Ternary alloy on the cubic lattice of linked octahedra: how to share the energy among clusters

The infinite cubic lattice of linked octahedra consists of the integer points (x, y, z) with exactly two coordinates divisible by 3, with metric R² = x² + y² + z². Each site holds an atom X, Y or Z. An X or Y has the energy −μ, and a pair of them has V, labelled by its symmetry class and species. Z has no energy.

class | R² | example | pairs per site
1 | 1 | (1,0,0) to (2,0,0) | 1/2
2 | 2 | (1,0,0) to (0,1,0) | 2

Bound the ground-state energy per site, E₀, for (V₁_XX, V₁_YY, V₁_XY, V₂_XX, V₂_YY, V₂_XY, μ_X, μ_Y) = (6, 5, 1, 4, 1, −1, 4, 1), (10, −6, 9, 4, 4, 2, 12, 14) and (12, 13, 12, 5, 5, −6, 5, 5).

With θ and P the fractions of sites and of ordered pairs that hold those species, the energy per site is E = (1/2)V₁_XX P₁_XX + (1/2)V₁_YY P₁_YY + V₁_XY P₁_XY + 2V₂_XX P₂_XX + 2V₂_YY P₂_YY + 4V₂_XY P₂_XY − μ_X θ_X − μ_Y θ_Y. If a cluster's energy ε averages to E over its symmetry images, then E₀ ≥ min ε. Equal shares divide each coefficient by the number of such terms in the cluster. Optimized shares, from a linear program, move weight between terms that are congruent under the lattice's symmetries. Consistent marginals also allow differences of congruent products that are not in H, which average to zero too. Every bound is checked exactly on all states. The clusters need not be nested, and a site's letter also stands for its value.

sites | cluster | terms in θ_X, θ_Y, P₁_XX, P₁_YY, P₁_XY, P₂_XX, P₂_YY, P₂_XY | states up to symmetry
4 | a (1,0,0), b (2,0,0), c (0,1,0), d (0,0,1) | 4, 4, 1, 1, 2, 3, 3, 6 | 54
5 | a (0,−1,0), b (1,0,0), c (2,0,0), d (0,1,0), e (0,0,1) | 5, 5, 1, 1, 2, 5, 5, 10 | 162
8 | a (1,0,0), b (2,0,0), c (0,1,0), d (3,1,0), e (0,2,0), f (3,2,0), g (1,3,0), k (2,3,0) | 8, 8, 4, 4, 8, 4, 4, 8 | 873

For (6, 5, 1, 4, 1, −1, 4, 1), take species Z at (0,0,−1), (0,0,1), (0,1,3); species X at (0,−1,0), (2,0,0), (0,1,0), (1,0,3); otherwise species Y, with periods (3,3,0), (3,0,3), (0,3,3) (12-site cell). Its moments (θ_X, θ_Y, P₁_XX, P₁_YY, P₁_XY, P₂_XX, P₂_YY, P₂_XY) are (1/3, 5/12, 0, 0, 1/4, 0, 1/12, 5/24), so E₀ ≤ −13/6. The table gives a lowest state of each cluster under equal shares, and its lower bounds. Gaps, in brackets, are relative to the ordering energy (a uniformly random configuration’s energy minus this one’s), −5/18 + 13/6 = 17/9. Consistent marginals gain nothing over optimized shares on these clusters. An entry “same” repeats the bound to its left.

sites | lowest state | equal | optimized
4 | ZXXY | −35/12 (40%) | −13/6
5 | XYXXY | −7/2 (71%) | −13/6
8 | XYYXXYYX | −4 (97%) | same

So E₀ = −13/6. On 4 sites equal shares pick ZXXY, which, averaged over the cluster's symmetries, gives ⟨aˣ⟩ = 0 but ⟨cˣ⟩ = 1/2 (aˣ is 1 if a holds X, and otherwise 0), although these are congruent.

For (10, −6, 9, 4, 4, 2, 12, 14), take species X where y ≡ 1 mod 3; species Z for 2; otherwise species Y (6-site cell). Its moments are (1/6, 2/3, 0, 2/3, 0, 0, 1/3, 1/6), so E₀ ≤ −28/3. Gaps, in brackets, are relative to the ordering energy, −43/9 + 28/3 = 41/9. Consistent marginals gain nothing over optimized shares on these clusters.

sites | lowest state | equal | optimized
4 | YYZX | −35/3 (51%) | −28/3
5 | XYYXZ | −59/5 (54%) | −28/3
8 | ZXYYYYZX | −19/2 (3.7%) | same

So E₀ = −28/3. On 4 sites equal shares pick YYZX, which gives ⟨bʸ⟩ = 1 but ⟨cʸ⟩ = 0.

For (12, 13, 12, 5, 5, −6, 5, 5), take species Y at (0,0,−1), (2,0,0), (4,0,0), (3,2,0), (0,0,1), (0,1,3); species X at (0,−1,0), (0,1,0), (2,3,0), (3,0,1), (0,3,2), (1,0,3); otherwise species Z, with periods (3,3,3), (3,−3,3), (−3,3,3) (24-site cell). Its moments are (1/4, 1/4, 0, 0, 0, 0, 0, 1/8), so E₀ ≤ −11/2. Gaps, in brackets, are relative to the ordering energy, −19/18 + 11/2 = 40/9. Consistent marginals gain nothing over optimized shares on these clusters.

sites | lowest state | equal | optimized
4 | XZXY | −101/12 (66%) | −11/2
5 | XYZXY | −58/5 (137%) | −11/2
8 | XYYXXYYX | −11 (124%) | same

So E₀ = −11/2.

The linear programs for the two largest clusters took 0.09 s on 5 sites and 0.2 s on 8 sites.